30 spins with all-to-all anisotropic exchange: bounds from sums of squares

30 spins ½ in a fully symmetric state have ferromagnetic couplings along x and antiferromagnetic ones along y, in a field (0, 0, 80). On the 31 states of S = 15, with [S_x, S_y] = iS_z,
H = −S_x² + 2 S_y² − 80 S_z.
Bound the lowest eigenvalue E.

Bounds are rounded outwards (lower ones down, upper ones up). Gaps and percentages come from the printed numbers, unless stated otherwise.

A coherent state along the unit vector n has ⟨S_x²⟩ = 217.5 n_x² + 7.5, so ⟨H⟩ = −217.5 n_x² + 435 n_y² − 1200 n_z + 7.5. At n = (0, 0, 1), E ≤ −1192.50. At the unrounded minimum the curvatures of ⟨H⟩/S are 51.00 and 138.0, so harmonic fluctuations would lower its −1192.500 by (√138.0 − √51.00)²/4, to −1197.804 (uncertified). With m the projection on the unrounded best n, the states m = 14 and 13 lie 94.5 and 188 above m = 15, and |⟨15|H|13⟩| ≈ 31.3. Mixing m ≥ 13 gives E ≤ −1197.569, m ≥ 11 gives E ≤ −1197.939 and m ≥ 7 gives E ≤ −1197.962.

Berezin–Lieb. H is an integral over coherent-state projectors, which resolve the identity, of a function found by S_x → 16 n_x and S_x² → 16·16.5 n_x² − 8. So E is at least that function's minimum on the sphere. The function is −264 n_x² + 528 n_y² − 1280 n_z − 8. Adding 638.88 (n² − 1) and completing squares, E ≥ −8 − 638.88 − 640²/638.88 ≥ −1288.01.

Real squares. Adding 2.6 times the Casimir S_x² + S_y² + S_z² = 240 gives H + 624 = 1.6 S_x² + 4.6 S_y² + 2.6 S_z² − 80 S_z. Completing each square, E ≥ −624 − 40²/2.6 ≥ −1239.39. Equality would need the sharp values S_x = 0, S_y = 0 and S_z ≈ 15.4, against ΔS_x ΔS_y ≥ |⟨S_z⟩|/2 ≈ 7.7.

Complex squares are positive too, and bring in the commutators:
A = 1.59 S_x + 2.7 iS_y, A†A = 2.5281 S_x² + 7.29 S_y² − 4.293 S_z,
B = 2.59 S_z − 38.65, B†B = 6.7081 S_z² − 200.207 S_z + 1493.8225.
With 2.59 times the Casimir,
H + 621.6 = 1.59 S_x² + 4.59 S_y² + 2.59 S_z² − 80 S_z = A†A/1.59 + B†B/2.59 + r S_y² − 38.65²/2.59,
where r = 4.59 − 2.7²/1.59 ≈ 0.0051 > 0. So E ≥ −621.6 − 38.65²/2.59 ≥ −1198.37.

Diagonalization gives E ≤ −1197.96287, which is about 5.46 below the best coherent state's −1192.500. Gaps are shares of that 5.46. The ground state's unrounded moments give ⟨A†A/1.59⟩ ≈ 0.030, ⟨B†B/2.59⟩ ≈ 0.35 and ⟨r S_y²⟩ ≈ 0.023. The harmonic estimate is too high by 2.9%. The best sums of squares of polynomials of degree d in the spin give these bounds, beside the (uncertified) moments of their dual solutions. Each row has its own certificate, which isn't printed, so d = 1 can beat the rounded squares above.
d | operators | E ≥ | gap | ⟨S_x²⟩ | ⟨S_y²⟩ | ⟨S_z²⟩ | ⟨S_z⟩ | time
1 | 4 | −1198.34290 | 7.0% | 12.69 | 4.39 | 222.92 | 14.93 | 10 ms
2 | 9 | −1197.96288 | 0.00018% | 12.22 | 4.56 | 223.22 | 14.94 | 60 ms
exact | – | −1197.96288 | – | 12.22 | 4.56 | 223.22 | 14.94 | –

For other spins, with the linear terms multiplied by S/15, the energy, that scale and each method's gap are below. The row S = 15 uses the figures above, and the others unrounded ones.
S | E ≤ | scale | Berezin–Lieb | real squares | d = 1 | d = 2
7/2 | −64.71 | 1.13 | 1905% | 829% | 32% | ≤0.01%
15/2 | −298.88 | 2.63 | 1723% | 778% | 14% | ≤0.01%
15 | −1197.96 | 5.46 | 1649% | 759% | 7.0% | 0.00018%
30 | −4796.12 | 11.1 | 1612% | 748% | 3.4% | ≤0.01%
60 | −19192.46 | 22.5 | 1594% | 743% | 1.7% | ≤0.01%